Weighted cluster bounds for the extended Hubbard model on a chain with hexagons and five sites per cell at n = 1

Spin-½ electrons move on an infinite one-dimensional lattice with sites A, B, C, D and E in each cell. Each cell's bonds, with the far end's cell offset in brackets, are of three types:
  α: A–B, B–C
  β: C–E, E–A(1)
  γ: D–E, E–D(1)
Coordination numbers are 2 for A, B, C and D, and 4 for E.

  H = Σ_bonds [−t T_ij + V q_i q_j] + Σ_sites (U/2) q_i²,

with T_ij = Σ_σ (c†_iσ c_jσ + h.c.) and q_i = n_i − 1. Here t = 1, V = 1 and U = 4. There is n = 1 electron per site, and e is the ground-state energy per site. How well do clusters of 2 to 8 sites bound e from below?

Bounds are rounded outwards (lower ones down, upper ones up), and levels are rounded down unless marked “about”. Unless stated otherwise, gaps and percentages come from the printed numbers.

Single bonds. Sharing each site's terms equally among its bonds writes H as a sum of two-site operators h.
  α, 2 per cell (1 = A, 2 = B): h = −T_12 + q_1 q_2 + (q_1² + q_2²). With N = 0 to 4 electrons the lowest levels are 3, 0, 0.5 − 0.5√17 ≥ −1.5616, 0 and 3.
  β, 2 per cell (1 = C, 2 = E): h = −T_12 + q_1 q_2 + q_1² + 0.5 q_2². The levels are 2.5, 0.75 − 0.25√17 ≥ −0.2808, 0.25 − 0.25√65 ≥ −1.7656, 0.75 − 0.25√17 ≥ −0.2808 and 2.5.
  γ, 2 per cell (1 = D, 2 = E): the same h as β.
The minima add, so e ≥ [2 × (−1.5616) + 2 × (−1.7656) + 2 × (−1.7656)]/5 ≥ −2.0372.

Upper bounds come from trial states. Uncorrelated sites, filled at random so as to minimize just the on-site terms, have energy 0. A Hartree–Fock state (local spins up to 0.36, a net spin of 0.10 per site) gives e ≤ −0.6616. Matrix-product states of bond dimension 16, 40 and 100 give e ≤ −0.7255, −0.7383 and −0.7392, the last with Sᶻ = 1/2 per cell. A gap is the distance from a lower bound to −0.7392, relative to the energy 0.7392 gained over the uncorrelated sites.

Anderson's clusters. Averaging a ground state over the lattice's symmetries keeps its energy and gives equivalent terms equal means. The equivalent sites are A ~ C. So if a cluster operator h has the same total coefficient, for each type of term, as one cell of H, then 5e = ⟨h⟩, which is at least the lowest level λ of h over all sectors of particle number and Sᶻ. Particle–hole symmetry makes a chemical potential unnecessary. A cluster's means refer to the lowest state of h, or to a mixture if there are several. Several clusters (I, II, …) may share h, and then their λ add. In equal sharing, each of them counts once for every symmetric copy that it has per cell. The table gives the lower bound on e when each total is shared equally, and when the shares are optimized. Sites are named by position, so B1 is site B of cell 1.
row | sites | shape | bonds | largest sector | equal weights | optimized | gap | seconds
(a) | B0 C0 E0; C0 D0 E0 | path; path | 1α 1β; 1β 1γ | 9 | −1.4407 | −1.2695 | 72% | 0.1
(b) | B0 C0 E0; E0 D1 E1 | path; path | 1α 1β; 2γ | 9 | −1.1896 | −1.1896 | 61% | <0.1
(c) | B0 C0 D0 E0 | path | 1α 1β 1γ | 36 | −1.2650 | −1.2650 | 71% | <0.1
(d) | A0 B0 C0 D0 E0 | path | 2α 1β 1γ | 100 | −1.1520 | −1.0930 | 48% | 0.1
(e) | E0 A1 B1 C1 D1 E1 | 6-ring | 2α 2β 2γ | 400 | −1.0013 | −1.0013 | 35% | 0.1
(f) | C0 E0 A1 B1 C1 D1 E1 | 6-ring, one dangling site | 2α 3β 2γ | 1225 | −0.9555 | −0.9040 | 22% | 2
(g) | C0 E0 A1 B1 C1 D1 E1 A2 | 6-ring, two dangling sites | 2α 4β 2γ | 4900 | −0.9359 | −0.8763 | 19% | 10
With equal weights (c) loses to some smaller cluster. Optimized, (f) with 7 sites beats every equal-weight row.

Number the sites as listed, from 1. Row (a) has bonds α 12, β 23 in I and β 13, γ 23 in II. Its optimized weights round to
  h on I = −2 T_12 − 1.04 T_23 + 4.01 q_2² + 2 q_1² − 0.01 q_3² + 2 q_1 q_2 + 1.21 q_2 q_3.
  h on II = −0.96 T_13 − 2 T_23 − 0.01 q_1² + 2 q_2² + 2.01 q_3² + 0.79 q_1 q_3 + 2 q_2 q_3.
With 0, 1, 2, … electrons the lowest levels are about 9.21, 0.91, −2.866, −2.864, −2.866, 0.91, 9.21 on I; 6.79, 0.25, −3.485, −3.482, −3.485, 0.25, 6.79 on II. The proved minima give e ≥ [−2.8656 − 3.4849]/5 = −1.2701. A separate certificate, not shown, has less rounded coefficients, and its own minima over all particle numbers give −1.2695.

Row (d) has bonds α 12 23, β 35, γ 45. Its optimized weights round to
  h = −0.83 T_12 − 1.17 T_23 − 2 T_35 − 2 T_45 − 0.16 q_1² + 4.16 q_3² + 2 q_2² + 2 q_4² + 2 q_5² − 0.38 q_1 q_2 + 2.38 q_2 q_3 + 2 q_3 q_5 + 2 q_4 q_5.
The levels are about 16.00, 6.02, −0.63, −3.64, −5.469, −5.464, −5.469, −3.64, −0.63, 6.02, 16.00. The proved minimum gives e ≥ −5.4689/5 ≥ −1.0938. A separate certificate with less rounded coefficients gives −1.0930.

Row (f) has bonds α 34 45, β 12 23 57, γ 26 67. In its certificate, h is the sum over rows of the coefficient times the average of the operators.
operators | equal share | mean at equal shares (uncertified) | optimized coefficient, rounded
T_ij on α bonds, total −2:
  T_34 | 1/2 | 1.27 | −1.09
  T_45 | 1/2 | 1.25 | −0.91
T_ij on β bonds, total −2:
  T_12 | 1/3 | 0.82 | −0.62
  T_23 | 1/3 | 1.00 | −1.09
  T_57 | 1/3 | 1.05 | −0.29
T_ij on γ bonds, total −2:
  T_26 | 1/2 | 1.15 | −1.33
  T_67 | 1/2 | 1.36 | −0.67
q_i² on A and C, total 4:
  q_1² | 1/3 | 0.11 | −0.06
  q_3² | 1/3 | 0.32 | 2.78
  q_5² | 1/3 | 0.32 | 1.28
q_i² on E, total 2:
  q_2² | 1/2 | 0.38 | 1.7
  q_7² | 1/2 | 0.36 | 0.3
q_i q_j on α bonds, total 2:
  q_3 q_4 | 1/2 | −0.17 | 1.42
  q_4 q_5 | 1/2 | −0.17 | 0.58
q_i q_j on β bonds, total 2:
  q_1 q_2 | 1/3 | −0.08 | 0.16
  q_2 q_3 | 1/3 | −0.13 | 1.29
  q_5 q_7 | 1/3 | −0.14 | 0.55
q_i q_j on γ bonds, total 2:
  q_2 q_6 | 1/2 | −0.16 | 1.23
  q_6 q_7 | 1/2 | −0.20 | 0.77
The terms that leave no choice add 2 q_4² + 2 q_6².
The levels are about 16.00, 9.29, 4.06, 0.45, −2.24, −3.80, −4.516, −4.520, −4.516, −3.80, −2.24, 0.45, 4.06, 9.29, 16.00. The proved minimum gives e ≥ −4.5201/5 ≥ −0.9041. A separate certificate with less rounded coefficients gives −0.9040. Equal weights let ⟨T_57⟩ exceed ⟨T_12⟩ by 0.23, and the optimum brings both to about 0.90.

Reweighting (f) gains 0.0515, or 24% of its gap at equal weights. By the unrounded bounds of separate runs, reweighting only q_i² gives 41% of that gain, only T_ij gives 19% and only q_i q_j gives 7%. Reweighting all but q_i² gives 22%, all but T_ij gives 84% and all but q_i q_j gives 96%.

The gap 0.1648 of (f) splits among the terms of H by the difference of their uncertified means:
term | coefficient per site | mean in the bound | in the best trial state | part of the gap
T_ij on α bonds | −0.4 | 1.1835 | 1.1496 | 0.0136
T_ij on β bonds | −0.4 | 0.8963 | 0.8196 | 0.0307
T_ij on γ bonds | −0.4 | 1.2899 | 0.9003 | 0.1558
q_i² on A and C | 0.8 | 0.2572 | 0.2406 | −0.0133
q_i² on B | 0.4 | 0.2898 | 0.2770 | −0.0051
q_i² on D | 0.4 | 0.3568 | 0.2237 | −0.0532
q_i² on E | 0.4 | 0.3787 | 0.3497 | −0.0116
q_i q_j on α bonds | 0.4 | −0.1391 | −0.1316 | 0.0030
q_i q_j on β bonds | 0.4 | −0.1024 | −0.0846 | 0.0071
q_i q_j on γ bonds | 0.4 | −0.1884 | −0.0940 | 0.0378

Result: −0.8763 ≤ e ≤ −0.7392, a gap of 19%. The lower bound comes from row (g), by a separate certificate that is not shown. The best mean-field energy found, −0.6616, is too high by 0.0776 to 0.2147.